LiB⁷⁺ at a bond length of 1: finding a lower bound with a short, complete proof

An electron moves around two fixed nuclei on the z axis: A, of charge 5, at z = −0.5, and B, of charge 3, at z = 0.5. The boron nucleus is A, not B. The electron's distances are a from A and b from B. E is the ground-state energy. In atomic units, without the constant Coulomb energy between A and B,
  H = −∇²/2 + V, with V = −5/a − 3/b.
A large variational calculation gives E ≈ −15.5477 (computed), and the continuum starts at 0. The task is to prove a lower bound without a basis set, and to find an upper bound.

Use the prolate spheroidal coordinates λ = a + b and μ = a − b, and let p = λ² − μ², so that λ ≥ 1, −1 ≤ μ ≤ 1 and V = 4μ/p − 16λ/p. The lowest state is unique and has no nodes, so it is a function of λ and μ. With Δ = ∇²,
  |∇λ|² = 4(λ² − 1)/p, |∇μ|² = 4(1 − μ²)/p, ∇λ·∇μ = 0, Δλ = 8λ/p, Δμ = −8μ/p.

The local energy of φ = exp(−S) is
  W = Hφ/φ = V + ΔS/2 − |∇S|²/2.
For any state ψ of this form, integration by parts gives ⟨ψ|H − W|ψ⟩ = ∫|∇ψ − ψ∇φ/φ|²/2 ≥ 0, so E ≥ inf W (Barta's inequality). Here S must be finite inside the region. It may have cusps, but no kink across a surface, which would add a delta function to W. To be checked by hand, the proof must be short, so allow at most 25 terms in the numerator of W minus a constant, as one fraction in λ and μ. Limits are for ε → 0⁺. Proved bounds are rounded outwards, the window comes from the printed bounds, and its percentage is rounded up.

A beam search adds simple terms to S one at a time, within that limit, with constants sized from the variational calculation. At each step it keeps up to three forms of S, judged by their gap to the computed E and the length of the numerator, and in all it tries about 140. The steps below retrace the start of the winning form, and show in hindsight that all but the last fall short of the final bound. Each new term is compared with others that are picked afterwards, from those that do clearly worse, or from the best few of those that are too long for the search.

Start with S = αλ + βμ, for which
  W = −2α²(λ² − 1)/p − 2β²(1 − μ²)/p + 4(α − 4)λ/p + 4(1 − β)μ/p.
A search over simple configurations finds a few that bound inf W from above.
  At λ = 1 + ε, μ = −1 (at A), εW tends to C₁ = 2α + 2β − 10, which must not be negative.
  At λ = 1, μ = 1 − ε (at B), εW tends to C₂ = 2α − 2β − 6, which must not be negative.
  At λ = 1.5, μ = 1 (on the axis, 0.25 from B), W is W₁ = −2α² + 24α/5 − 16β/5 − 16.
So inf W ≤ W₁ + 13C₁/5 + C₂ = −2α² + 12α − 48 = −30 − 2(α − 3)². Whatever the coefficients, that is at most −30.

Some candidates for a term γf, with all the coefficients optimized (computed):
  f | terms in the numerator | best γ | inf W
  λ/(1 + λ) | 14 | no gain (meaning under about 1% of what is left to gain)
  ln(2 − μ) | 11 | 4.5 | −15.9
  ln(1 + μ²) | 13 | −1.4 | −16.1
  ln(0.3 + λ + μ) | 15 | no gain
Another candidate within the limit, 1/(2 − μ), does better at this step. But the winning form has f = ln(2 − μ), for which Δf = (8μ/(2 − μ) − 4(1 − μ²)/(2 − μ)²)/p, so that S = αλ + βμ + γ ln(2 − μ) and
  W = −2α²(λ² − 1)/p + 4(α − 4)λ/p + 4(1 − β)μ/p + 4γμ/(p(2 − μ)) − 2γ(1 − μ²)/(p(2 − μ)²) − 2(1 − μ²)(β − γ/(2 − μ))²/p.
A search over simple configurations finds a few that bound inf W from above.
  At λ = 1, μ = 1 − ε (at B), εW tends to C₁ = 2α − 2β + 2γ − 6, which must not be negative.
  At λ = 1.25, μ = −0.75 (0.25 from A), W is W₁ = −9α²/8 − 7β²/8 + 7βγ/11 − 14γ²/121 + 5α + 3β − 146γ/121 − 23.
  At λ = 1.1, μ = −1 (on the axis, 0.050 from A), W is W₂ = −2α² + 440α/21 + 400β/21 − 400γ/63 − 720/7.
So inf W ≤ 47W₁/50 + 3W₂/50 + 4709C₁/80850 = −471α²/400 − 329β²/400 + 329βγ/550 − 329γ²/3025 + 491053α/80850 + 310979β/80850 − 621958γ/444675 − 758397/26950, which is concave. Whatever the coefficients, that is at most −15.81.

Some candidates for a term δf, with all the coefficients optimized (computed):
  f | terms in the numerator | best δ | inf W
  λ² | 17 | no gain
  λμ | 14 | no gain
  μ⁴/λ² | 33 | 0.019 | −15.84
  ln(1 + λ² − μ²) | 39 | −0.047 | −15.84
  μ² | 13 | 0.30 | −15.70
  μ⁴ | 17 | 0.032 | −15.77
The winning form has f = μ², for which Δf = 8(1 − 3μ²)/p, so that S = αλ + βμ + γ ln(2 − μ) + δμ².
The winning form has one more term, ln(1 + λ), which raises inf W to about −15.598 (computed). But no short proof is found beyond this step, so stop here.
This step's optimum has α ≈ 2.59, β ≈ 5.39, γ ≈ 7.05 and δ ≈ 0.301. To leave room to round the coefficients, aim for E ≥ −15.72. No short proof of that is found, nor of E ≥ −15.76, so settle for E ≥ −15.8. The best bound proved along the way is E ≥ −15.64, with S = 559λ/200 + 43μ/8 + 351 ln(2 − μ)/50 + 3μ²/10 − 9 ln(1 + λ)/20, but its proof is not short enough to check by hand.

Round the coefficients to fractions one at a time, optimizing the rest again. Repeat with larger denominators, and keep the shortest proof found. With S = 13λ/5 + 28μ/5 + 112 ln(2 − μ)/15 + μ²/3,
  p(V + 15.8) = 79λ²/5 − 16λ + 4μ − 79μ²/5
  pΔS/2 = 52λ/5 + 4(1 − μ²)/3 − 112μ/5 − 8μ²/3 + 448μ/(15(2 − μ)) − 224(1 − μ²)/(15(2 − μ)²)
  p|∇S|²/2 = 338(λ² − 1)/25 + 2(1 − μ²)(28/5 + 2μ/3 − 112/(15(2 − μ)))²
The variables separate, as p(W + 15.8) = F + G with
  F = 338/25 − 28λ/5 + 57λ²/25
  G = 4(1 − μ²)/3 − 92μ/5 − 277μ²/15 + 448μ/(15(2 − μ)) − 224(1 − μ²)/(15(2 − μ)²) − 2(1 − μ²)(28/5 + 2μ/3 − 112/(15(2 − μ)))²
Numerically, F is lowest near λ = 1.23, at 10.081, and G near μ = −1.00, at −10.022. As p > 0, it is enough to prove F ≥ 10.05 and G ≥ −10.05.
Clearing the denominators of F,
  N = 100(F − 10.05) = 347 − 560λ + 228λ²
Put λ = 1 + w, with w ≥ 0. Then
  N = 15 − 104w + 228w²
    Its terms come closest to cancelling near w = 0.26, so try simple squares, including some that are small there, and choose among them by linear programming:
    = 13(1 − 4w)² + 2 + 20w²
Clearing the denominators of G,
  M = 900(2 − μ)²(10.05 + G) = 2452 + 3884μ − 6955μ² − 12864μ³ + 5188μ⁴ + 10240μ⁵ + 800μ⁶
Put μ = 1 − 2v, with 0 ≤ v ≤ 1. Then
  M = 2745 − 56268v + 399924v² − 1010304v³ + 1094208v⁴ − 481280v⁵ + 51200v⁶
    = 386(1 − v)(8 − 78v + 85v²)²/9 + 300v³(1 − 8v + 7v²)² + 21v³(1 − 7v)²(1 − v) + 12290v²(1 − v)⁴ + 14700v²(1 − v)⁵ + 1/9 + 20v/9 + 1294v²/9 + 59v³/9 + 37v⁴/9 + 263v⁵/9 + 39v⁶
In the final forms, every term is a product of squares and of factors that are nonnegative in the allowed ranges, so W ≥ −15.8 everywhere, and E ≥ −15.8.

For an upper bound, try ψ = P exp(−S), with S = αλ and P a polynomial. With the parameters optimized (computed), a constant polynomial gives −11.631. Add up to three more terms, one at a time, for as long as each closes at least 5% of the gap to the computed E and leaves the working short.
For the first of them, 10 candidates are tried. The best, and a few of those that do clearly worse, would give:
  μ²: −12.706
  λμ: −13.214
  λ²: −11.632
  μ: −13.364
  λμ²: −12.676
Keep μ.
The other nine are tried for the next term, and are listed in the same way:
  μ⁴: −14.826
  λ³: −13.364
  μ²: −14.996
Keep μ².
The other eight are tried for the next term, and are listed in the same way:
  λ³: −14.996
  λμ²: −14.996
  μ³: −15.459
  λμ: −14.996
Keep μ³.

Take S = 13λ/5 and P = 1 − 2μ + 4μ² − 3μ³. By the variational principle E ≤ ⟨WP² + |∇P|²/2⟩/⟨P²⟩, where ⟨X⟩ is the mean of X with weight exp(−2S). Here
  W = V + ΔS/2 − |∇S|²/2 = 2(169 − 70λ + 50μ − 169λ²)/(25p)
  P² = 1 − 4μ + 12μ² − 22μ³ + 28μ⁴ − 24μ⁵ + 9μ⁶
  |∇P|²/2 = 2(4 − 32μ + 96μ² − 112μ³ − 19μ⁴ + 144μ⁵ − 81μ⁶)/p
The volume element is proportional to λ² − μ², with μ from −1 to 1 and λ from 1 to ∞. Every integrand is then a polynomial times exp(−kλ), and the integrals Aₙ of λⁿ exp(−kλ) obey Aₙ = A₀ + nAₙ₋₁/k.
With the exact means, ⟨P²⟩ ≈ 8.53407 and ⟨WP² + |∇P|²/2⟩ ≈ −131.919, which proves E ≤ −15.457.

Together, −15.8 ≤ E ≤ −15.457, a window of 0.343. The continuum starts at 0, so the state is bound, and the window is at most 2.3% of its binding energy.